A strict-correlation bound on the ground state of three electrons hopping on 9 sites of a triangular lattice

A finite lattice model has three spin-½ electrons, at most two per site. Along two unit vectors at 60°, the sites are A (0,0), B (1,0), C (2,0), D (1,1), E (2,1), F (3,1), G (1,2), H (2,2), J (3,2):

  A B C
     D E F
      G H J

The gate-screened pair energy 100(1/r − 1/√(r² + 36)) is rounded to w = 84, 42, 34, 23, 14, 13, 9 at squared distances r² = 1, 3, 4, 7, 12, 13, 19. A pair on one site has w = 130. An attraction −w to B (−130 on the site itself) gives the rounded site energies v = A −84, B −130, C −84, D −84, E −42, F −23, G −34, H −23, J −14. With n_i counting the particles on site i, the Hamiltonian is Ĥ = T + Σ v_i n_i + W, where W is the total repulsion and T hops with amplitude −t = −5 along the bonds AB, BC, BD, CD, CE, DE, DG, EF, EG, EH, FH, FJ, GH, HJ. E₀ is its lowest eigenvalue.

Bounds are rounded outwards (lower ones down, upper ones up). Gaps come from the printed numbers.

The pair energies are
    A   B   C   D   E   F   G   H   J
A 130  84  34  42  23  13  23  14   9
B     130  84  84  42  23  34  23  14
C         130  84  84  42  42  34  23
D             130  84  34  84  42  23
E                 130  84  84  84  42
F                     130  42  84  84
G                         130  84  34
H                             130  84
J                                 130

Upper bounds. Without hopping, the best configuration (list of occupied sites) is ABJ, with repulsion 84 + 9 + 14 = 107 and site energy −228, so E₀ ≤ −121. A trial vector from diagonalizing 324 states of least |S_z| gives E₀ ≤ −139.58, with ⟨n⟩ = A 0.68, B 1.03, C 0.17, D 0.11, E 0.04, F 0.22, G 0.02, H 0.25, J 0.47 (rounding makes them total 2.99). Gaps are relative to the 18.58 that hopping gains.

Lower bounds. For any potential u, Ĥ = (T + Σ (v_i + u_i) n_i) + (W − Σ u_i n_i). The first part describes free fermions, and is at least the sum of its lowest filled levels, which are rounded down here. The second is classical, and is at least its minimum over the 156 configurations.
1. Take u = 0. The filled levels sum to −2·131.72 − 89.34 = −352.78. The classical minimum is 66, at ACJ (tied with AGJ). So E₀ ≥ −286.78 (gap 792%).
2. Take u = −v, which leaves bare hopping. The filled levels sum to −2·17.67 − 10.47 = −45.81. The classical minimum is 107 − 228 = −121, at ABJ. So E₀ ≥ −166.81 (gap 147%).
3. Take the mean field of the trial occupations, Σ_{j≠i} w_ij ⟨n_j⟩ + 65⟨n_i⟩, rounded and shifted: u = (54, 68, 64, 71, 47, 23, 19, 24, 0). The filled levels sum to −2·63.96 − 29.44 = −157.36. The classical minimum is 82 − 142 = −60, at ACH. So E₀ ≥ −217.36 (gap 419%).
4. Maximize over u, which is Kohn–Sham theory with the strictly correlated functional, and round: u = (63, 114, 75, 79, 44, 15, 33, 16, 0). The filled levels sum to −2·26.00 − 22.52 = −74.52. The classical minimum is 149 − 221 = −72, at ABE (tied with ABF, ABH, ACG, ACH, ACJ and BDJ). So E₀ ≥ −146.52 (gap 37%).

Before u is rounded, mixtures of the free ground states and of the classical minima share one density, A 0.82, B 0.78, C 0.22, D 0.18, E 0.14, F 0.22, G 0.07, H 0.26, J 0.31 (uncertified). The determinant of the filled levels is itself a trial state, with energy at most −114.8, which is worse than not hopping at all. The gap of 6.94 has two sources: the trial vector lies 4.03 above step 4's sum of levels and 2.91 above its classical minimum. Eight of the vector's likeliest configurations are
configuration | repulsion W | Σu | W − Σu above its minimum | probability
ABJ | 84 + 9 + 14 = 107 | 177 | 2 | 0.199
ABH | 84 + 14 + 23 = 121 | 193 | 0 | 0.133
ABF | 84 + 13 + 23 = 120 | 192 | 0 | 0.123
BBJ | 130 + 14 + 14 = 158 | 228 | 2 | 0.110
ACJ | 34 + 9 + 23 = 66 | 138 | 0 | 0.060
BBH | 130 + 23 + 23 = 176 | 244 | 4 | 0.051
BBF | 130 + 23 + 23 = 176 | 243 | 5 | 0.045
ADJ | 42 + 9 + 23 = 74 | 142 | 4 | 0.033

Changing the hopping, with u optimized anew and each gap relative to that hopping's gain:
t | E₀ ≥, with u = 0 | E₀ ≥, best u | E₀ ≤ | gap
2 | −280.6 | −128.08 | −125.24 | 67%
5 | −286.8 | −146.52 | −139.58 | 37%
15 | −326.5 | −223.34 | −204.24 | 23%
50 | −587.8 | −518.38 | −484.07 | 9.4%
200 | −1938.7 | −1867.13 | −1828.32 | 2.3%